How a potential on C2 polarizes the rest of 1,3,5-triazine

1,3,5-Triazine, C₃H₃N₃, is the planar ring N–CH–N–CH–N–CH, numbered 1 to 6 in that order. The ring atoms lie on a circle in the yz plane, with z pointing from its centre to N1 and numbers increasing from +z towards +y, and outside bonds are radial. Its bonds, and their symmetric copies, are N1–C2 = 1.33 and C–H = 1.09 Å. Ĥ is the Coulomb Hamiltonian of 6 π electrons (36 more are frozen) in 6 orbitals: π₁² π₂² π₃² of Hartree–Fock (RHF) in cc-pVDZ, and the 3 virtual π combinations closest to the STO-3G space. Its rounded integrals define a finite-basis problem, not the continuum one. Energies are in Eh, with totals counted from E(RHF) = −278.705 Eh. The Fock levels are π₁ −0.603, π₂ −0.428, π₃ −0.428, π₄ 0.182, π₅ 0.182 and π₆ 0.414. Percentages are uncertified weights of vectors in excitations i → a of the RHF determinant (only the largest are listed).

ψ is the lowest of 95 ¹A₁ states (in C₂v), with energy E₀. Let O_b be the number of π electrons on atom b, in Löwdin-orthogonalized projections of the valence STO-3G functions. Adding −εO_a to Ĥ, where a is C2, changes ⟨O_b⟩ by εR_b to first order. Bound R_b, first when b is C4. Bounds are rounded outwards. Widths are taken from the printed bounds; other table entries, intermediate steps and diagnostics use unrounded values.

As an exception, the self-response's ratio to the uncoupled one comes from the printed numbers. Its range is rounded outwards.

R_b = 2⟨f|K⁻¹|g⟩, where K = Ĥ − E₀, and f and g are the parts of O_aψ and O_bψ orthogonal to ψ. An untimed diagonalization, then verified, supplies ψ and the gap in K ⪰ Δ for each symmetry in which f has a part:
symmetry | states | lowest state | Δ | f consists of | ‖f‖ | ‖g‖ | ⟨f, g⟩
¹A₁ | 94 | 26% π₁ → π₅ | 0.391 | 44% π₂ → π₄ and 22% π₁ → π₆ | 0.4261 | 0.5994 | 0.0039
¹B₂ | 80 | 39% π₃ → π₄ | 0.248 | 38% π₁ → π₄ and 28% π₂ → π₆ | 0.4215 | 0 | 0

For any x and y, with residuals r = f − Kx and s = g − Ky, J = ⟨f, y⟩ + ⟨x, s⟩ is off by ⟨r|K⁻¹|s⟩. As ‖2K⁻¹ − 1/Δ‖ ≤ 1/Δ, R_b lies in 2J + (⟨r, s⟩ ± ‖r‖‖s‖)/Δ, summed over symmetries (Barnsley–Robinson). With x = y = 0 this is (0.003901 ± 0.4261×0.5994)/0.391 ≈ [−0.65, 0.67]. Taking x = f/ω, with f's mean excitation energy ω = 0.530 and 0.545, and y likewise, gives 0.0331 + (0.008196 ± 0.1225×0.1453)/0.391 ≈ [0.008, 0.100]. Later rows make J stationary in larger spaces: the span of O_cψ over all atoms c, or excitations of the determinant. Widths are relative to the uncertified R_b = 0.0651.
x and y | dimension | ms | 2J | centre shift | ± | R_b | relative width | R_a
x = y = 0 | 0 | 1 | 0 | 0.01 | 0.653 | [−0.65, 0.67] | 2030% | [0.00, 2.37]
x ∝ f, y ∝ g | 2 | 1 | 0.0331 | 0.021 | 0.0455 | [0.008, 0.100] | 141% | [1.33, 1.47]
span of all O_cψ | 5 | 2 | 0.0264 | 0.0266 | 0.0416 | [0.011, 0.095] | 129% | [1.35, 1.46]
singles | 9 | 1 | 0.081 | −0.037 | 0.239 | [−0.20, 0.29] | 753% | [1.16, 2.11]
up to doubles | 54 | 1 | 0.062 | 0.006 | 0.164 | [−0.10, 0.24] | 522% | [1.27, 1.86]
up to triples | 119 | 2 | 0.0642 | 0.0005 | 0.013 | [0.051, 0.078] | 41% | [1.399, 1.446]
up to quadruples | 164 | 2 | 0.0649 | 0.00056 | 0.00399 | [0.0614, 0.0695] | 12% | [1.404, 1.419]
up to quintuples | 173 | 2 | 0.065096 | 0.000085 | 0.000085 | [0.06509, 0.06527] | 0.28% | [1.40642, 1.40660]

2J is no bound off the diagonal: it is too high in the row 'singles' and too low in 'x ∝ f, y ∝ g'. Pooling the symmetries, with one gap and total norms, would make the doubles' interval 2.2 times as wide. The 5 vectors made from the correlated ψ give an interval 4.0 times narrower than the 54 excitations of the determinant.

For all atoms, beside the uncertified sum over uncoupled RHF orbitals:
b | bonds from C2 | ⟨f, g⟩ | uncoupled | x ∝ f, y ∝ g | span of all O_cψ | up to quintuples | first of all the trial spaces to fix the sign
C2 | 0 | 0.3593 | 1.345 | [1.33, 1.47] | [1.35, 1.46] | [1.40642, 1.40660] | x ∝ f, y ∝ g
N1, N3 | 1 | −0.1688 | −0.547 | [−0.69, −0.56] | [−0.675, −0.575] | [−0.63531, −0.63513] | x ∝ f, y ∝ g
C4, C6 | 2 | 0.0039 | 0.009 | [−0.02, 0.11] | [−0.01, 0.11] | [0.06509, 0.06527] | x ∝ f, y ∝ g (for C4)
N5 | 3 | −0.0295 | −0.268 | [−0.31, −0.19] | [−0.305, −0.205] | [−0.26653, −0.26635] | x ∝ f, y ∝ g

The signs provably alternate with the number of bonds. By the best bounds on R_a, the self-response is 1.04 to 1.05 times the uncoupled one.